A sum of squares for the cluster model in a field on a square with a triangular roof

Each site has a spin ½ with Pauli matrices X, Y, Z, and a string is a product of these. Enclose the lowest eigenvalue E₀ of
  H = −3X₁Z₂Z₄Z₅ − 3Z₁X₂Z₃Z₅ − 4Z₂X₃Z₄ − 4Z₁Z₃X₄ − 3Z₁Z₂X₅ − 3X₁ − 3X₂ − 2X₃ − 2X₄ − 2X₅

Bounds are rounded outwards (lower ones down, upper ones up). Unless stated otherwise, percentages come from the rounded numbers as printed.

Giving each term its own lowest eigenvalue, E₀ ≥ −29. The aim is to write the energy as a constant plus squares A†A, whose means cannot be negative. H is unchanged by the site permutation (1 2)(3 4). Average the ground state over the group that this generates, and write ≃ between operators that then have equal means. Then H ≃ −6Z₁X₂Z₃Z₅ − 8Z₁Z₃X₄ − 3Z₁Z₂X₅ − 6X₁ − 4X₃ − 2X₅. In A†A, two strings with real coefficients leave a cross term only if they commute, and a relative factor i reverses that. Take
  A₁ = 6 − 8Z₁Z₃X₄ − 3X₁ + 3iZ₁Y₃X₄ + 2X₂X₄Z₅
    A₁†A₁ = 122 − 96Z₁Z₃X₄ − 36X₁ + 24X₂X₄Z₅ − 48X₃ − 32Z₁X₂Z₃Z₅ − 18Y₁Y₃X₄ − 12X₁X₂X₄Z₅ ≃ 122 − 96Z₁Z₃X₄ − 36X₁ + 24X₁X₃Z₅ − 48X₃ − 32Z₁X₂Z₃Z₅ − 18Y₁Y₃X₄ − 12X₁X₂X₃Z₅
  A₂ = 6 − 3Z₁X₂Z₃Z₅ − 3X₁ − 2X₅ − 2iY₁Z₃X₄ − 2X₂X₄Z₅
    A₂†A₂ = 66 − 36Z₁X₂Z₃Z₅ − 36X₁ − 24X₅ − 24X₂X₄Z₅ + 24X₁X₂X₄Z₅ + 12X₁X₅ ≃ 66 − 36Z₁X₂Z₃Z₅ − 36X₁ − 24X₅ − 24X₁X₃Z₅ + 24X₁X₂X₃Z₅ + 12X₁X₅
  A₃ = 6X₁ − 2X₅ + 3iZ₁Y₃X₄ + 6iY₁Z₂X₅ − 2X₂X₄Z₅
    A₃†A₃ = 89 − 24X₁X₅ + 36Y₁Y₃X₄ − 72Z₁Z₂X₅ − 24X₁X₂X₄Z₅ ≃ 89 − 24X₁X₅ + 36Y₁Y₃X₄ − 72Z₁Z₂X₅ − 24X₁X₂X₃Z₅
Let W = 2A₁†A₁ + 2A₂†A₂ + A₃†A₃, and compare it with the energy term by term:
operator | coefficient in W | in 24H
Z₁X₂Z₃Z₅ | 2·(−32) + 2·(−36) = −136 | −144
Z₁Z₃X₄ | 2·(−96) = −192 | −192
Z₁Z₂X₅ | −72 | −72
X₁ | 2·(−36) + 2·(−36) = −144 | −144
X₃ | 2·(−48) = −96 | −96
X₅ | 2·(−24) = −48 | −48
X₁X₃Z₅ | 2·24 + 2·(−24) = 0 | 0
Y₁Y₃X₄ | 2·(−18) + 36 = 0 | 0
X₁X₂X₃Z₅ | 2·(−12) + 2·24 − 24 = 0 | 0
X₁X₅ | 2·12 − 24 = 0 | 0
1 | 2·122 + 2·66 + 89 = 465 | 0
So 24H ≃ W − 465 − 8Z₁X₂Z₃Z₅. As ⟨W⟩ ≥ 0 and no string's mean exceeds 1 in size, E₀ ≥ (−465 − 8)/24 = −473/24 ≥ −19.7084.

For an upper bound, start from the state with Z₁Z₃X₄ = Z₂X₃Z₄ = Z₁Z₂X₅ = Z₁X₂Z₃Z₅ = X₁Z₂Z₄Z₅ = 1. With c = cos θ and s = sin θ, U = exp(iθG/2) has U†PU = cP + i·sPG if P anticommutes with G. Apply U in turn for
  G = Y₂X₃Z₄, c₁ = 24/25, s₁ = −7/25
  G = Y₁Z₃X₄, c₂ = 24/25, s₂ = −7/25
  G = X₁Z₂Z₄Y₅, c₃ = 24/25, s₃ = −7/25
  G = Z₂X₃Y₄, c₄ = 24/25, s₄ = −7/25
Only products of the fixed strings have nonzero means in the starting state, so ⟨X₁Z₂Z₄Z₅⟩ = c₁c₃c₄ = 13824/15625, ⟨Z₁X₂Z₃Z₅⟩ = c₂c₃ = 576/625, ⟨Z₂X₃Z₄⟩ = c₁c₄ = 576/625, ⟨Z₁Z₃X₄⟩ = c₂ = 24/25, ⟨Z₁Z₂X₅⟩ = c₁c₂ = 576/625, ⟨X₁⟩ = −s₂ = 7/25, ⟨X₂⟩ = −s₁c₃c₄ = 4032/15625, ⟨X₃⟩ = 0, ⟨X₄⟩ = −c₁s₄ = 168/625, ⟨X₅⟩ = −c₁s₃ = 168/625. This gives ⟨H⟩ = −3·(13824/15625) − 3·(576/625) − 4·(576/625) − 4·(24/25) − 3·(576/625) − 3·(7/25) − 3·(4032/15625) − 2·(168/625) − 2·(168/625) ≤ −18.3995.

Hence −19.7084 ≤ E₀ ≤ −18.3995, a gap of 7.1% of the trial energy's depth below the spectrum's mean (at 0). Numerically (uncertified) E₀ ≈ −19.1911, so the upper bound has 60% of the slack. Of the unrounded lower bound's slack in the ground state, in shares rounded to add up, the squares in turn hold 26%, 27%, 35%, and the leftover terms 12%.